The hyperfine ground state of a copper complex with 21 nuclei

A spin 1/2, S₁, has H = Σ A S₁·I (model values, MHz) with 1 × ⁶³Cu (I = 3/2, A = 15), 4 × ³¹P (I = 1/2, A = 10), 8 × ¹H (I = 1/2, A = 4) and 8 × ³⁵Cl (I = 3/2, A = −6). Bound the lowest energy E₀.

Bounds are rounded outwards (lower ones down, upper ones up), term by term in the sums for δ. Errors come from the printed bounds.

E₀ is at least the sum of the minima of H's parts, and for spins a ≤ b a dot product lies between −a(b+1) and ab. Nucleus by nucleus, E₀ ≥ −15×(1/2)×(3/2 + 1) − 4×10×(1/2)×(1/2 + 1) − 8×4×(1/2)×(1/2 + 1) − 8×6×(1/2)×(3/2) = −108.75.

Call the groups' total spins S₂ to S₅. A star of bonds has no sign problem, so by Perron–Frobenius the ground state has each at its largest size, K = 3/2 for S₂, 4×1/2 = 2 for S₃, 8×1/2 = 4 for S₄ and 8×3/2 = 12 for S₅. Lieb–Mattis gives its total spin, S = |3/2 + 2 + 4 − 12 − 1/2| = 5. The collinear state gives E₀ ≤ −(1/2)×(15×3/2 + 10×2 + 4×4 + 6×12) = −65.25, and group by group E₀ ≥ −15×(1/2)×(3/2 + 1) − 10×(1/2)×(2 + 1) − 4×(1/2)×(4 + 1) − 6×(1/2)×12 = −79.75.

Slice the couplings into nested layers, each with one coupling to a sum of spins S(…):
  5 S₁·S₂ ≥ −5×(1/2)×(3/2 + 1) = −6.25
  6 S₁·S(2,3) ≥ −6×(1/2)×(7/2 + 1) = −13.5
  4 S₁·S(2,3,4) ≥ −4×(1/2)×(15/2 + 1) = −17
  −6 S₁·S₅ ≥ −6×(1/2)×12 = −36
So E₀ ≥ −72.75.

The negative couplings give at least −36, and the positive ones can be treated better. For spin 1/2 and A > 0 the ground state has every group up and the central spin down, mixed with single flip-flops. Its energy is −ΣAK/2 − δ, where the secular equation reads δ = Σ A²K/(2ΣAK + 2δ − A). Here 2ΣAK = 117 and A²K = 15²×3/2 = 337.5, 10²×2 = 200, 4²×4 = 64. The right side falls with δ, so upper and lower bounds alternate, starting from half the largest A:
  δ ≤ 7.5 gives δ ≥ 337.5/117 + 200/122 + 64/128 ≥ 2.884 + 1.639 + 0.5 = 5.023
  δ ≥ 5.023 gives δ ≤ 337.5/112.046 + 200/117.046 + 64/123.046 ≤ 3.013 + 1.709 + 0.521 = 5.243
  δ ≤ 5.243 gives δ ≥ 337.5/112.486 + 200/117.486 + 64/123.486 ≥ 3.0003 + 1.7023 + 0.5182 = 5.2208
  δ ≥ 5.2208 gives δ ≤ 337.5/112.4416 + 200/117.4416 + 64/123.4416 ≤ 3.0016 + 1.703 + 0.5185 = 5.2231
So E₀ ≥ −36 − (117/4 + 5.2231) = −70.4731.

From above, couple spins of sizes a and b to c (a ⊗ b → c), step by step. In a coupled state Sᵢ acts as gᵢS(X) (projection theorem), with g = 1 at first. Joining X to Y adds the energy G times the product S(X)·S(Y), where G = Σ A gᵢgⱼ over the bonds between them:
  Align S(1,5) to 25/2: g = 1/25 for spin 1/2 and 24/25 for spin 12, inner bonds −6×6 = −36.
  Align S(2,3,4) to 15/2: g = 1/5 for spin 3/2, 4/15 for spin 2 and 8/15 for spin 4.
  S(1,5) with S(2,3,4), 25/2 ⊗ 15/2 → 5: product (30 − 168.75 − 63.75)/2 = −101.25, G = 15×(1/25)×(1/5) + 10×(1/25)×(4/15) + 4×(1/25)×(8/15) = 0.312, energy −31.59.
So E₀ ≤ −36 − 31.59 = −67.59, with S = 5.

Diagonalizing 359 states certifies −68.876 ≤ E₀ ≤ −68.875 MHz. Measured from the upper end, and relative to the 3.625 that it gains below the collinear state, the errors are 1100% for nuclei, 300% for groups, 107% for layers, 44% for δ and 35% for the coupled state. At total Sᶻ = 5, ⟨Sᶻ⟩ ≈ 0.412 for S₁, −1.242 for S₂, −1.662 for S₃, −3.332 for S₄ and 10.823 for S₅, which add up to it apart from rounding.